A bound from hypervirial identities for an octic potential on the line

A particle on the line has H = −d²/dx² + V with V = x⁸/2 (ħ²/2m = 1). E₀ is its lowest energy. Bound E₀ from below using only the relations between the moments of an eigenstate.

Bounds are rounded outwards (lower ones down, upper ones up). Gaps and percentages come from the rounded numbers as printed.

The ground state has no node, so work among even states. By symmetry all formulas are written for x > 0.

In an eigenstate the commutator of H with xⁿ⁺¹ d/dx averages to zero. Eliminating ψ′² by the equation of motion leaves E⟨xⁿ⟩ = ⟨xⁿV + xⁿ⁺¹V′/(2n + 2)⟩ − (n(n − 1)/4)⟨xⁿ⁻²⟩. A combination of these reads E⟨w⟩ = ⟨wU⟩, and if its weight w(x) is positive then E ≥ inf U.

Here
  n = 0: E = ⟨5x⁸/2⟩
  n = 2: E⟨x²⟩ = ⟨7x¹⁰/6 − 1/2⟩
  n = 4: E⟨x⁴⟩ = ⟨9x¹²/10 − 3x²⟩
The weight w = x⁴ − 4x² + 5 = (x² − 2)² + 1 gives wU = 9x¹²/10 − 14x¹⁰/3 + 25x⁸/2 − 3x² + 2, and
  (x⁴ − 4x² + 5)(U − 1/4) = 9x¹²/10 − 14x¹⁰/3 + 25x⁸/2 − x⁴/4 − 2x² + 3/4 = (x² − 1/2)²[(x² − 8/3)²(9x⁴/10 + 4x²/5 + 27/64) + 427x⁴/960 + 101x²/180] + 7x¹⁰/30 + 211x⁸/40 ≥ 0
so E₀ ≥ 1/4 = 0.25.

Add
  n = 6: E⟨x⁶⟩ = ⟨11x¹⁴/14 − 15x⁴/2⟩
The weight w = x⁶ − 11x²/2 + 5 = (x² − 4/3)²(x² + 119/48) + (3/16)(x² − 16/9)² gives wU = 11x¹⁴/14 − 77x¹⁰/12 + 25x⁸/2 − 15x⁴/2 + 11/4, and
  (2x⁶ − 11x² + 10)(U − 1/2) = 11x¹⁴/7 − 77x¹⁰/6 + 25x⁸ − x⁶ − 15x⁴ + 11x²/2 + 1/2 = (x² − 2/3)²[(x² − 3/2)²(11x⁶/7 + 143x⁴/21 + 517x²/84 + 1/2) + 4685x⁴/378 + 381x²/112] + 2323x⁶/2268 + 7363x⁴/13608 ≥ 0
so E₀ ≥ 1/2 = 0.5.

Upper bound. The mean energy of any trial state is at least E₀. The state ψ = e^(−ax²/2) has ⟨xⁿ⁺²⟩/⟨xⁿ⟩ = (n + 1)/(2a), and kinetic energy a/2. So ⟨H⟩ = a/2 + 105/(32a⁴), which has a minimum near a = 1.92, and a = 2 gives E₀ ≤ 1 + 105/512 = 617/512 < 1.206.

A more flexible state does better. Take ψ = (1 + x²)φ with φ = e^(−3x²/2), so that ψ′/φ = −3x³ − x. Averaging over the normalized φ², ⟨xⁿ⁺²⟩/⟨xⁿ⟩ = (n + 1)/6, so ⟨x²⟩ = 1/6, ⟨x⁴⟩ = 1/12, ⟨x⁶⟩ = 5/72, ⟨x⁸⟩ = 35/432, ⟨x¹⁰⟩ = 35/288 and ⟨x¹²⟩ = 385/1728. Then
  norm = ⟨x⁴ + 2x² + 1⟩ = 1/12 + 1/3 + 1 = 17/12
  kinetic = ⟨9x⁶ + 6x⁴ + x²⟩ = 5/8 + 1/2 + 1/6 = 31/24
  potential = ⟨x¹²/2 + x¹⁰ + x⁸/2⟩ = 385/3456 + 35/288 + 35/864 = 35/128
and E₀ ≤ (31/24 + 35/128)/(17/12) = 601/544 < 1.105.

So 0.500 ≤ E₀ ≤ 1.105, a gap of 57% of the zero-point energy. Numerically (uncertified) E₀ ≈ 1.0671. On the same scale the lower bounds 0.250 and 0.500 miss it by 77% and 53%, and the upper bounds 1.206 and 1.105 by 13% and 3.6%.